Magnetization steps of spins 1 on a ring of 17 with second-neighbour bonds

All 17 sites have spin s = 1. H = Σ J Sᵢ·Sⱼ over 34 bonds:
J = 1 on the path 1–2–…–17, 1–3, 1–16, 1–17, 2–4, 2–17, 3–5, 4–6, 5–7, 6–8, 7–9, 8–10, 9–11, 10–12, 11–13, 12–14, 13–15, 14–16, 15–17
Bound the lowest energy E(S) of each total spin. With M the total Sᶻ, which M are provably the ground state's in H − hM?

Bounds on E(S) are rounded outwards (lower ones down, upper ones up), and the largest ε is rounded up. Gaps, steps and percentages come from the printed numbers.

The polarized state has E(17) = 34×1 = 34. A magnon Σ uᵢS⁻ᵢ lowers this by ε if εuᵢ = Σⱼ J sⱼ(uᵢ − uⱼ). Here Σⱼ J sⱼ is 4 on every site, which leads to ε(ε⁸ − 34ε⁷ + 493ε⁶ − 3961ε⁵ + 19142ε⁴ − 56321ε³ + 96645ε² − 85255ε + 27149)² = 0. The largest ε is just under 6.2478 (2-fold). With each spin split into 2s spins 1/2, magnons are bosons whose hard cores and SᶻSᶻ repulsion (J > 0) only raise the energy, so E(17 − k) ≥ 34 − 6.2478k, and ε is the saturation field.

For S = 1, split H − 1.5M into solvable pieces and their symmetry images, whose minima add up to a lower bound. S(A) sums the spins on the sites A, and a ⊗ b → c gives the sizes of two spins and of their sum. M′ is a piece's own M:
  0.25 S₁·S(3,16) is least at 1 ⊗ 2 → 1: 0.25×(−3) = −0.75 [17 images]
  0.25 S(1,2,3)² − 0.5M′ is least at spin 0: 0.25×0 − 0.5×0 = 0 [17 images]
Bonds in several pieces get their full J: 2×0.5 = 1 on 1–2; 0.5 + 2×0.25 = 1 on 1–3 (and bonds equivalent by symmetry). The pieces' fields total 3×0.5 = 1.5 on every site. Subtract the squares' s(s+1) terms, 25.5. The sum is −17×0.75 − 25.5 = −38.25, so at M = S, E(S) ≥ −38.25 + 1.5S.

A moment bound minimizes ⟨H⟩ requiring only ⟨O†O⟩ ≥ 0 for spin polynomials O of a given degree (at degree 3, scalars and vectors on connected sites), and that S² acts as S(S+1) in the moments used. From degree 2 it also uses two facts about a sector's lowest state: ⟨[H, Sᵢ·Sⱼ×Sₖ]⟩ = 0, and ⟨[O, [H, O]]⟩ ≥ 0 for O = Σ c Sᵢ·Sⱼ. At S = 1 the sizes are 8 (<0.1 s), 332 (0.8 s) and 1457 (8 s) moments. Certified bounds on E(S), with the pieces retuned for each S:
S | multiplets | magnons ≥ | pieces ≥ | degree 1 ≥ | degree 2 ≥ | degree 3 ≥ | trial ≤
16 | 16 | 27.752 | 27.500 | 11.770 | 27.344 | 27.726 | 27.753
15 | 136 | 21.504 | 21.000 | 5.889 | 21.065 | 21.572 | 21.713
14 | 799 | 15.256 | 14.500 | 0.377 | 15.164 | 15.743 | 15.987
13 | 3604 | 9.008 | 8.000 | −4.769 | 9.641 | 10.256 | 10.599
12 | 13,192 | 2.761 | 1.500 | −9.546 | 4.497 | 5.127 | 5.557
11 | 40,528 | −3.487 | −4.500 | −13.956 | −0.270 | 0.360 | 0.869
10 | 106,828 | −9.735 | −9.500 | −17.999 | −4.656 | −4.043 | −3.460
9 | 245,242 | −15.983 | −14.500 | −21.674 | −8.661 | −8.076 | −7.425
8 | 495,312 | −22.231 | −19.000 | −24.982 | −12.285 | −11.733 | −11.022
7 | 885,768 | −28.478 | −23.000 | −27.922 | −15.525 | −15.007 | −14.247
6 | 1,406,886 | −34.726 | −27.000 | −30.495 | −18.377 | −17.889 | −17.094
5 | 1,983,696 | −40.974 | −30.000 | −32.700 | −20.835 | −20.369 | −19.555
4 | 2,469,624 | −47.222 | −32.250 | −34.537 | −22.891 | −22.434 | −21.628
3 | 2,677,704 | −53.470 | −33.750 | −36.007 | −24.539 | −24.073 | −23.314
2 | 2,448,816 | −59.717 | −35.250 | −37.110 | −25.772 | −25.280 | −24.612
1 | 1,730,787 | −65.965 | −36.750 | −37.845 | −26.579 | −26.047 | −25.525
0 | 625,992 | −72.213 | −38.250 | −38.212 | −26.958 | −26.379 | −26.030

Relative to the spectrum's width, about 34 + 26.03 = 60.03, the worst gaps to the trial energies are 77% for magnons (at S = 0), 20% for pieces (at S = 0), 27% for degree 1 (at S = 16), 2.1% for degree 2 (at S = 6) and 1.4% for degree 3 (at S = 5).

M = S is lowest wherever its trial energy − hS is below the lower bound − hS′ of every other spin S′. That proves these steps below saturation:
  M = 15 between h = 21.713 − 15.743 = 5.97 and 27.752 − 21.713 = 6.039
  M = 16 between h = 27.753 − 21.572 = 6.181 and 34 − 27.753 = 6.247
The widest of these, at 15/17 of the full M, spans 1.1% of the saturation field. The table leaves M = 0, 1, 2, 3, 4, 5, 6, 7, 8, 9, 10, 11, 12, 13 and 14 undecided.